Two qubits with ZZ coupling, and one mode with transverse coupling

With Pauli matrices X, Y, Z and an untruncated oscillator a, in units of a's quantum,
H = Z₁ + 2Z₂ + 0.5Z₁Z₂ + a†a + 0.6(X₁ + X₂)(a + a†).
Bound the ground energy E from below, by sums of squares and by constraints on the ground state's moments.

Bounds are rounded outwards (lower ones down, upper ones up). Gaps and percentages come from the printed numbers, unless stated otherwise.

H is real and commutes with Z₁Z₂(−1)^(a†a). A Ritz state with up to 12 quanta gives E ≤ −2.88234425, which is S ≈ 0.382 below the uncoupled level at −2.500. Dropping the square A†A with A = 0.6(X₁ + X₂) + a leaves −0.72 + Z₁ + 2Z₂ − 0.72X₁X₂ + 0.5Z₁Z₂, so E ≥ −3.3052, a gap of 1.1 S.

Any other squares A†A may be dropped too, if what remains acts on the qubits alone. Letting A combine a, a† and qubit operators of the same symmetry gives −2.9242, closing 90% of that gap. Further terms in A, the best pair first, with the runners-up in brackets:
X₁X₂a and X₁X₂a†: −2.8847, 99% closed (in their place, the pair with Z₁a would reach about −2.8921 and that with Z₁Z₂a −2.8945).

Pruned and rounded, such a certificate is H = R + Σ Qᵢⱼvᵢ†vⱼ, with Q positive semidefinite and given by its lower triangle:
v = (X₁, X₂, iY₂, X₁Z₂, iY₁Z₂, iZ₁Y₂, a, a†, X₁X₂a, X₁X₂a†),
Q = [0.548; 0.324, 0.548; −0.228, −0.442, 0.559; 0.442, 0.228, −0.105, 0.559; −0.066, −0.01, −0.094, −0.192, 0.126; −0.01, −0.066, 0.192, 0.094, −0.108, 0.126; 0.359, 0.197, −0.175, 0.113, 0.077, −0.088, 0.401; −0.059, 0.103, −0.175, −0.113, 0.077, −0.088, 0, 0.099; 0.197, 0.359, −0.113, 0.175, −0.088, 0.077, 0.09, 0, 0.401; 0.103, −0.059, 0.113, 0.175, −0.088, 0.077, 0, −0.09, 0, 0.099].
Expanding reproduces H's terms with oscillators, here up to adjoints:
X₁a: 0.359 − 0.059 + 0.359 − 0.059 = 0.6
X₂a: 0.197 + 0.103 + 0.197 + 0.103 = 0.6
a†a: 0.401 + 0.099 + 0.401 + 0.099 = 1
iY₂a: 0.175 − 0.175 + 0.175 − 0.175 = 0
X₁Z₂a: 0.113 − 0.113 + 0.113 − 0.113 = 0
iY₁Z₂a: −0.077 + 0.077 − 0.077 + 0.077 = 0
iZ₁Y₂a: 0.088 − 0.088 + 0.088 − 0.088 = 0
X₁X₂a†a: 2·0.09 − 2·0.09 = 0
What remains is R = −2.664 + 0.232(Z₁ + Z₂) − 0.042X₁X₂ + 0.04Y₁Y₂ + 0.236Z₁Z₂, whose lowest eigenvalue gives E ≥ −2.902. This short version closes 95% of the first gap.

Allowing every A that is linear in the oscillator is the same as minimizing ⟨H⟩ over moments of degree 2 with all ⟨A†A⟩ ≥ 0, and gives −2.882423. An eigenstate also has ⟨[H, O]⟩ = 0, which that optimum violates. Of the most violated cases, these four gain most, with shares from unrounded bounds:
[H, X₁X₂a²] = −1.2(X₁a + X₂a) − 2X₁X₂a² + 4iX₁Y₂a² + 2iY₁X₂a² has the mean −0.0083. Imposed alone, it closes 5.0% of what is left.
[H, X₁Z₂a] = −0.6Z₂ − 0.6iX₁Y₂ + iY₁a − X₁Z₂a + 2iY₁Z₂a − 1.2i(X₁Y₂a² + X₁Y₂a†a) has the mean 0.0010. Imposed alone, it closes under 1% of what is left.
[H, X₁a] = −0.6 − 0.6X₁X₂ − X₁a + 2iY₁a + iY₁Z₂a has the mean 7.0e-4. Imposed alone, it closes under 1% of what is left.
[H, Z₁X₂a] = −0.6Z₁ − 0.6iY₁X₂ + iY₂a − Z₁X₂a + 4iZ₁Y₂a − 1.2i(Y₁X₂a² + Y₁X₂a†a) has the mean 7.8e-4. Imposed alone, it closes under 1% of what is left.
A ground state has ⟨O†[H, O]⟩ ≥ 0 as well, since O cannot lower its energy. One case limits the fourth moment:
O = a²: ⟨1.2(X₁a†²a + X₂a†²a) + 2a†²a²⟩ ≤ 0.

In the table O runs over the products whose commutator fits the degree, and ⟨Oᵢ†[H, Oⱼ]⟩ is a positive matrix.
constraints | moments | lower bound | gap/S | time
degree 2: squares | 27 | −2.882423 | 2.1e-4 | 10 ms
and [H, O] | 27 | −2.882366 | 5.7e-5 | 10 ms
and O†[H, O] | 27 | −2.882364 | 5.2e-5 | 30 ms
degree 4: squares alone | 65 | −2.882423 | 2.1e-4 | 30 ms
and O†[H, O] for O = a² | 65 | −2.882395 | 1.3e-4 | 30 ms
and [H, O] | 65 | −2.882357 | 3.3e-5 | 20 ms
and O†[H, O] | 65 | −2.88234431* | 1.6e-7 | 0.1 s
*Proved, but the solver was too inaccurate to tell whether these constraints give more.
Squares of degree 4 alone gain nothing, as their quartic terms cannot cancel. The solver's residuals are bounded with the ground state's ‖aᵏψ‖ ≤ 1.2ᵏ, which follows from taking those powers for O. Maximizing ⟨H⟩ under the last row's constraints gives E ≤ −2.8823441 with no trial state.

With ⟨H⟩ held below the Ritz bound, the sixth row encloses these moments of the equal mixture of ground states:
moment | first row's optimum (uncertified) | proved
⟨Z₁⟩ | −0.707 | [−0.7078, −0.7076]
⟨Z₂⟩ | −0.896 | [−0.8962, −0.8961]
⟨Z₁Z₂⟩ | 0.641 | [0.6411, 0.6413]
⟨X₁a⟩ | −0.553 | [−0.5523, −0.5521]
⟨X₂a⟩ | −0.364 | [−0.3637, −0.3635]
⟨a²⟩ | 0.550 | [0.5493, 0.5496]
⟨a†a⟩ | 0.397 | [0.3958, 0.3960]